Quantum bond vibrations in a C₁₈H₁₂²⁺ skeleton with two five-membered rings, one six-membered ring and one eight-membered ring

In a Su–Schrieffer–Heeger model without Coulomb terms, 16 π electrons in all, each of spin ½, move on 18 carbon atoms, bonded along 1–2–3–4–5–6–7–8–1, 4–12–11–10–9–5, 10–15–16–17–18–14–15, 11–13–14. The one-electron matrix h has −t on each of the 21 bonds, and each t is the coordinate of its own untruncated oscillator, with the potential (t − 1)²/κ and the quantum ω. In units of an unstrained bond's hopping, κ = 0.5 and ω = 0.1. Enclose the ground energy E, counted from the free oscillators' zero-point energy.

Bounds are rounded outwards (lower ones down, upper ones up), and both terms of a bond's energy are rounded so as to lower it. The tables' gaps come from the printed numbers.

At t = 1, det(x + h) = x(x² − 2)(x¹⁵ − 19x¹³ + 142x¹¹ − 4x¹⁰ − 533x⁹ + 44x⁸ + 1058x⁷ − 166x⁶ − 1056x⁵ + 252x⁴ + 435x³ − 128x² − 38x + 8). The occupied Hückel levels are −2.519, −2.156, −1.739, −1.540, −1.414, −1.172, −0.822, −0.539, which give −23.802. A Lewis structure that doubles 1–8, 2–3, 4–12, 5–9, 6–7, 10–15, 11–13, 14–18, at t = 1.5, gives E ≤ −8·2.5 = −20.

At any geometry the electrons' energy is at least −tr|X| − 2μ, with X = h − μ, and tr|X| ≤ tr(A + XA⁻¹X)/2 for every matrix A > 0. That is quadratic in the t's, so H lies above a set of softened harmonic oscillators. For μ = 0 and a diagonal A, each atom adds −A/2. A bond gains −ct², with c the mean of 1/A on its two atoms, and its ground energy is −c/(1 − κc) + (ω/2)(√(1 − κc) − 1).
A = 2, as in McClelland's bound, gives E ≥ −18·1 − 21(0.6667 + 0.0067) = −32.1414. Better, take A = 1.9 on the twelve atoms with two bonds and 2.3 on the six atoms with three bonds:
seven bonds of type 2–2: c = 10/19, 1 − κc = 14/19, energy −0.7143 − 0.0071
ten bonds of type 2–3: c = 210/437, 1 − κc = 332/437, energy −0.6326 − 0.0065
four bonds of type 3–3: c = 10/23, 1 − κc = 18/23, energy −0.5556 − 0.0058
So E ≥ −(12·1.9 + 6·2.3)/2 − 7·0.7214 − 10·0.6391 − 4·0.5614 = −31.9864.

From above, relaxing the bonds to t = 1 + κp, with p the bond order, moves the levels to −3.19, −2.75, −2.26, −2.01, −1.80, −1.54, −1.08, −0.76, at an elastic cost of 3.505. From the unrounded levels, that determinant gives E ≤ −27.278, and mixing in states with one phonon and one electron–hole pair gives E ≤ −27.341 (40 ms). The unrounded levels' HOMO–LUMO gap goes from 0.368 to 0.601. The tables give upper minus lower bound relative to the upper bound's gain over Hückel, here 3.539. The choice A = |X|, with μ at the Fermi level, makes the inequality exact at one geometry. At the relaxed one its diagonal is 1.69, 1.70, 1.63, 2.00, 2.01, 1.62, 1.72, 1.67, 1.66, 1.97, 2.00, 1.66, 1.60, 1.96, 1.89, 1.62, 1.68, 1.61. The first two rows are worked above, and each later bound is a separate certificate with a full matrix A.
A | E ≥ | gap
a number | −32.1414 | 136%
by number of bonds | −31.9864 | 131%
|X| with every t ≈ 1.28 | −28.105 | 22%
|X| at the relaxed geometry | −27.595 | 7.2%
optimized (30 ms) | −27.578 | 6.7%

At the relaxed geometry the comparison potential touches the true one and is convex, so for classical nuclei that geometry is the global minimum (to 10⁻⁶ in energy). The optimized A leaves frequencies of 0.51 to 0.88 times ω. Against the determinant it loses 0.300, 4.6% of that in the potential's minimum and 95.4% in zero-point energy, while the phonon admixture gains 0.063. Uncertified:
bonds | Hückel p | relaxed t | mean t in the lower bound
1–2 | 0.65 | 1.32 | 1.31
1–8 | 0.58 | 1.29 | 1.29
2–3 | 0.59 | 1.29 | 1.30
3–4 | 0.59 | 1.29 | 1.28
4–5 | 0.43 | 1.21 | 1.21
4–12 | 0.54 | 1.27 | 1.27
5–6 | 0.52 | 1.26 | 1.26
5–9 | 0.61 | 1.30 | 1.29
6–7 | 0.63 | 1.32 | 1.32
7–8 | 0.62 | 1.31 | 1.31
9–10 | 0.63 | 1.33 | 1.32
10–11 | 0.45 | 1.22 | 1.22
10–15 | 0.45 | 1.21 | 1.21
11–12 | 0.66 | 1.35 | 1.34
11–13 | 0.46 | 1.20 | 1.22
13–14 | 0.66 | 1.37 | 1.35
14–15 | 0.44 | 1.20 | 1.19
14–18 | 0.47 | 1.21 | 1.22
15–16 | 0.65 | 1.36 | 1.33
16–17 | 0.56 | 1.25 | 1.26
17–18 | 0.72 | 1.39 | 1.36

one change | range of relaxed t | E ≥, relaxed A | E ≥, optimized A | E ≤ | gap
ω = 0.03 | as above | −27.374 | −27.372 | −27.298 | 2.1%
ω = 0.3 | as above | −28.226 | −28.111 | −27.444 | 18%
ω = 0.5 | as above | −28.858 | −28.593 | −27.528 | 29%
ω = 1 | as above | −30.437 | −29.672 | −27.689 | 51%
κ = 0.1 | 1.04 to 1.07 | −24.565 | −24.564 | −24.509 | 7.8%
κ = 0.2 | 1.08 to 1.15 | −25.324 | −25.320 | −25.216 | 7.4%
κ = 0.3 | 1.12 to 1.23 | −26.082 | −26.074 | −25.923 | 7.1%
κ = 1.2 | 1.39 to 2.04 | unstable | −32.873 | −32.360 | 6.0%
κ = 1.5 | 1.44 to 2.34 | unstable | −35.202 | −34.543 | 6.1%